Building a superpotential for a string-breaking potential for strangeonium, one function at a time

In the continuum in three dimensions, H = −2∇² + V(r), in GeV and GeV⁻¹, for two quarks of mass 0.5, with V(r) = −0.5/r + 4(1 − e^(−0.05r)). Bound the lowest level E with ℓ = 2 and with ℓ = 4 by factorizing H. Errors are relative to the binding energy below V(∞) = 4.

Bounds are rounded outwards (lower ones down, upper ones up). Errors come from the printed numbers, unless stated otherwise.

For ℓ = 2 and any φ(r), let A = d/dr − 3/r + φ. On reduced radial functions H = 2A†A + L, where L = V + 2(φ′ + 6φ/r − φ²), so E ≥ inf L (Barta), as A†A ≥ 0. If the solution of Au = 0 has a finite norm and energy, it gives the upper bound ⟨L⟩. Maximizing inf L is a convex problem. Of 27 candidate terms, each step adds the one that does best and can be rounded and proved in interval arithmetic, with near ties going to the shorter formula. A few of the others, picked by rank, are compared with it, using unrounded and uncertified optima. The tables give each step's bounds, L at a few radii, and the time to round and prove the lower bound. Errors are measured from the middle of the node count's interval.

1. Alone, a constant leaves an error of 3.9%. Using 1/(20 + r) instead would make it 1.4 times as large, and using e^(−0.05r) instead would make it 1.5 times as large. With φ = 0.5, L = 5.5/r + 3.5 − 4e^(−0.05r) ≥ 1.453, tightest at r ≈ 6.1. Here u = r³ exp(−0.5r).
2. Adding e^(−0.1r) removes 99% of the error. That gain would be 98% as large with r/(400 + r²), 96% with r/√(100 + r²) and under 1% with 1/r. With φ = 0.954 − 0.8769e^(−0.1r), L = 10.948/r + 2.179768 − 4e^(−0.05r) − 10.5228e^(−0.1r)/r + 3.5216304e^(−0.1r) − 1.53790722e^(−0.2r) ≥ 1.54778, tightest at r ≈ 4.5 and 8.4. Here u = r³ exp(−0.954r − 8.769e^(−0.1r)).
3. Adding r e^(−0.04r²) removes 66% of the error. That gain would be 56% as large with r/(400 + r²), 18% with 1/(2 + r) and under 1% with 1/r. With φ = 0.964 − 0.903e^(−0.1r) + 0.00288r e^(−0.04r²), L = 11.068/r + 2.141408 − 4e^(−0.05r) − 10.836e^(−0.1r)/r + 3.662568e^(−0.1r) − 1.630818e^(−0.2r) + 0.04032e^(−0.04r²) − 0.01110528r e^(−0.04r²) − 0.0004608r²e^(−0.04r²) + 0.01040256r e^(−0.02r(5 + 2r)) − 0.0000165888r²e^(−0.08r²) ≥ 1.5483, tightest at r ≈ 3.3 and 7.9.
4. Adding r e^(−0.0025r²) removes 68% of the error. That gain would be 83% as large with r/(4 + r²). With φ = 1.05 − 0.989e^(−0.1r) + 0.00194r e^(−0.04r²) − 0.006818r e^(−0.0025r²), φ′ = 0.0989e^(−0.1r) + 0.0000776(25 − 2r²)e^(−0.04r²) + 0.00003409(r² − 200)e^(−0.0025r²) and L ≥ 1.548485, tightest at r ≈ 6.7 and 10.
5. Adding r e^(−0.25r²) removes 52% of the error. That gain would be 24% as large with r/√(4 + r²). With φ = 1.05 − 0.988e^(−0.1r) + 0.001693r e^(−0.04r²) − 0.006868r e^(−0.0025r²) − 0.002r e^(−0.25r²), φ′ = 0.0988e^(−0.1r) + 0.00006772(25 − 2r²)e^(−0.04r²) + 0.00003434(r² − 200)e^(−0.0025r²) + 0.001(r² − 2)e^(−0.25r²) and L ≥ 1.548531, tightest at r ≈ 5.4 and 9.8.

A validated node count gives 1.54857352 < E < 1.54857353.
step | lower | error | upper | error | L(2) | L(4.6) | L(6.5) | L(8.8) | L(10) | time
1 | 1.453 | 3.9% | 1.574 | 1.0% | 2.631 | 1.518 | 1.456 | 1.549 | 1.624 | 6 ms
2 | 1.54778 | 0.032% | 1.5485789 | 0.00022% | 1.5791 | 1.54779 | 1.54815 | 1.54785 | 1.54874 | 20 ms
3 | 1.5483 | 0.011% | 1.5485748 | 0.000052% | 1.55399 | 1.54858 | 1.54837 | 1.54835 | 1.54869 | 60 ms
4 | 1.548485 | 0.0036% | 1.54857370 | 7.1×10⁻⁶% | 1.55623 | 1.548537 | 1.548487 | 1.548519 | 1.548494 | 0.1 s
5 | 1.548531 | 0.0017% | 1.548573581 | 2.3×10⁻⁶% | 1.55119 | 1.548544 | 1.548540 | 1.548547 | 1.548533 | 0.1 s

Refitting without one term multiplies the final unrounded error by 58 (a constant), 53 (e^(−0.1r)), 5.1 (r e^(−0.04r²)), 5.4 (r e^(−0.0025r²)) and 2.1 (r e^(−0.25r²)). At step 5 the dual optimum (uncertified), the lowest-energy distribution that these terms can't rule out, puts probabilities 0.063, 0.653 and 0.284 at r ≈ 3.04, 5.63 and 9.97. Its ⟨r⟩ ≈ 6.70 and ⟨V⟩ ≈ 1.04 compare with the true 6.69 and 1.04.

For ℓ = 4, L = V + 2(φ′ + 10φ/r − φ²).

1. Alone, a constant leaves an error of 3.5%. Using 1/(20 + r) instead would make it 1.6 times as large, and using e^(−0.05r) instead would make it 1.8 times as large. With φ = 0.55, L = 10.5/r + 3.395 − 4e^(−0.05r) ≥ 2.011, tightest at r ≈ 9.1. Here u = r⁵ exp(−0.55r).
2. Adding e^(−0.1r) removes 97% of the error. That gain would be 95% as large with r/(400 + r²). With φ = 0.867 − 0.827e^(−0.1r), L = 16.84/r + 2.496622 − 4e^(−0.05r) − 16.54e^(−0.1r)/r + 3.033436e^(−0.1r) − 1.367858e^(−0.2r) ≥ 2.0768, tightest at r ≈ 10. Here u = r⁵ exp(−0.867r − 8.27e^(−0.1r)).
3. Adding e^(−0.05r) removes 86% of the error. That gain would be 97% as large with r e^(−0.1r). With φ = 0.98 − 16e^(−0.1r)/27 − 0.32566e^(−0.05r), L = 19.1/r + 2.0792 − 6.5132e^(−0.05r)/r − 2.6908468e^(−0.05r) − 320e^(−0.1r)/(27r) + 75241325597e^(−0.1r)/33750000000 − 65132e^(−0.15r)/84375 − 512e^(−0.2r)/729 ≥ 2.07883, tightest at r ≈ 6.7 and 11.

A validated node count gives 2.07916256 < E < 2.07916257.
step | lower | error | upper | error | L(5) | L(7.3) | L(9.6) | L(12) | L(20) | time
1 | 2.011 | 3.5% | 2.097 | 0.93% | 2.380 | 2.057 | 2.014 | 2.075 | 2.448 | 6 ms
2 | 2.0768 | 0.12% | 2.079209 | 0.0024% | 2.0797 | 2.0790 | 2.0769 | 2.0791 | 2.1407 | 20 ms
3 | 2.07883 | 0.017% | 2.0791641 | 0.000080% | 2.08054 | 2.07889 | 2.07896 | 2.07891 | 2.0947 | 50 ms

At step 2 the dual optimum (uncertified), the lowest-energy distribution that these terms can't rule out, puts probabilities 0.04 and 0.96 at r ≈ 3.3 and 9.9. Its ⟨r⟩ ≈ 9.64 and ⟨V⟩ ≈ 1.47 compare with the true 9.71 and 1.47.

These factorizations alone put the excitation energy between 0.53025 and 0.53064.